Entropy of a three-colour plaquette model on the square lattice

Each site of the infinite square lattice has one of the colours a, b, c. Counting the distinct colours in it, each 2×2 block has Boltzmann weight 1 with two colours; and is otherwise forbidden. Bound κ = lim Z^(1/N), where Z sums these weights on a rectangle of N sites with free boundaries. The entropy per site is ln κ.

Bounds are rounded outwards (lower ones down, upper ones up). Gaps and percentages come from the printed numbers.

Let λₙ and μₙ be the growth factors of Z per row on an open strip and on a cylinder, with rows of n sites. Building Z column by column instead uses a matrix S that is symmetric, because the weights are mirror symmetric. Rayleigh's principle for S, with half of a strip as trial vector, gives κ^(n−m) ≥ λₙ/λₘ for odd m < n, and tr Sⁿ gives κⁿ ≤ μₙ for even n (Calkin–Wilf).

Each growth factor is the top eigenvalue of a transfer matrix T. Rows equivalent under spatial symmetry or any permutation of the states form one class. Entry (i, j) sums the weights of all rows of class j that can follow one of class i. Rows that are forbidden, or that nothing can follow, are left out.

Strip of 1, on a alone: λ₁ = 3.
Strip of 2, on aa, ab: T = [2 4; 2 2], so λ₂ = 2 + 2√2 ≈ 4.8284. Closing it changes nothing, so μ₂ = λ₂.
Strip of 3, on aaa, aab, aba, abc: T = [2 4 4 2; 1 4 2 1; 2 4 2 0; 1 2 0 1] has the characteristic factor x³ − 8x² − 4x + 16, so λ₃ ≈ 8.2498.
Cylinder of 3, on aaa, aab, abc: T = [2 6 0; 1 5 0; 0 0 1] has the characteristic factor x² − 7x + 4, so μ₃ = (7 + √33)/2 ≈ 6.3723.
Strip of 4, on aaaa, aaab, aaba, aabb, aabc, abab, abac, abba, abbc, abca: T = [2 4 4 0 4 4 4 2 0 0; 1 2 4 2 2 2 2 1 0 0; 1 4 3 1 1 2 1 2 1 0; 0 4 2 1 0 2 2 2 2 1; 1 2 1 0 1 0 1 0 1 1; 2 4 4 2 0 2 0 2 0 0; 1 2 1 1 1 0 1 0 1 0; 1 2 4 2 0 2 0 1 0 0; 0 0 2 2 2 0 2 0 0 0; 0 0 0 1 2 0 0 0 0 1] maps (57, 39, 40, 35, 16, 46, 18, 34, 15, 5) to (818, 559, 577, 502, 229, 660, 259, 491, 218, 72), so 229/16 ≤ λ₄ ≤ 218/15. Numerically, λ₄ ≈ 14.374.
Cylinder of 4, on aaaa, aaab, aabb, aabc, abab, abac: T = [2 8 0 0 4 4; 1 6 2 0 2 1; 0 4 3 0 2 0; 0 0 0 2 0 0; 2 8 4 0 2 0; 1 2 0 0 0 1] has the characteristic factor x⁵ − 14x⁴ + 17x³ + 84x² − 76x + 16, so μ₄ ≈ 12.054.

Each eigenvalue lies between a Rayleigh quotient and the largest ratio (Tv)ᵢ/vᵢ of a positive vector (Collatz–Wielandt), and what follows uses those enclosures unrounded, or the exact values. The table takes the best m, and gives the least gap so far in ln κ over the entropy, Δ ≈ 0.59 per site.
n | m | κ ≥ | κ ≤ | gap/Δ | time
2 | 1 | 1.6094 | 2.1974 | 53% | <0.01 s
3 | 1 | 1.6582 | – | 48% | <0.01 s
4 | 3 | 1.7423 | 1.8634 | 11% | <0.01 s
5 | 3 | 1.7531 | – | 10% | <0.01 s
6 | 5 | 1.7752 | 1.8220 | 4.4% | 0.01 s
7 | 5 | 1.7793 | – | 4.0% | <0.01 s
8 | 7 | 1.7888 | 1.8129 | 2.3% | 0.09 s
9 | 7 | 1.7909 | – | 2.1% | 0.1 s
10 | 9 | 1.7962 | 1.8100 | 1.3% | 0.9 s
11 | 9 | 1.7974 | – | 1.2% | 1 s
12 | 11 | 1.8006 | 1.8089 | 0.78% | 15 s

The trial vector may also weight the states a, b, c along each side of the strip: (0, 1, 1) lifts √(λ₃/λ₁) from 1.6582 to 1.7957, and (0, 1, 1) lifts √(λ₅/λ₃) from 1.7531 to 1.8074.

Altogether 1.8074 ≤ κ ≤ 1.8089, so 0.59188 ≤ ln κ ≤ 0.59272. Averaging each interaction independently, like Pauling, gives κ ≈ 3 × 14/27 = 1.5556, whose logarithm lies 25% of Δ below the lower bound.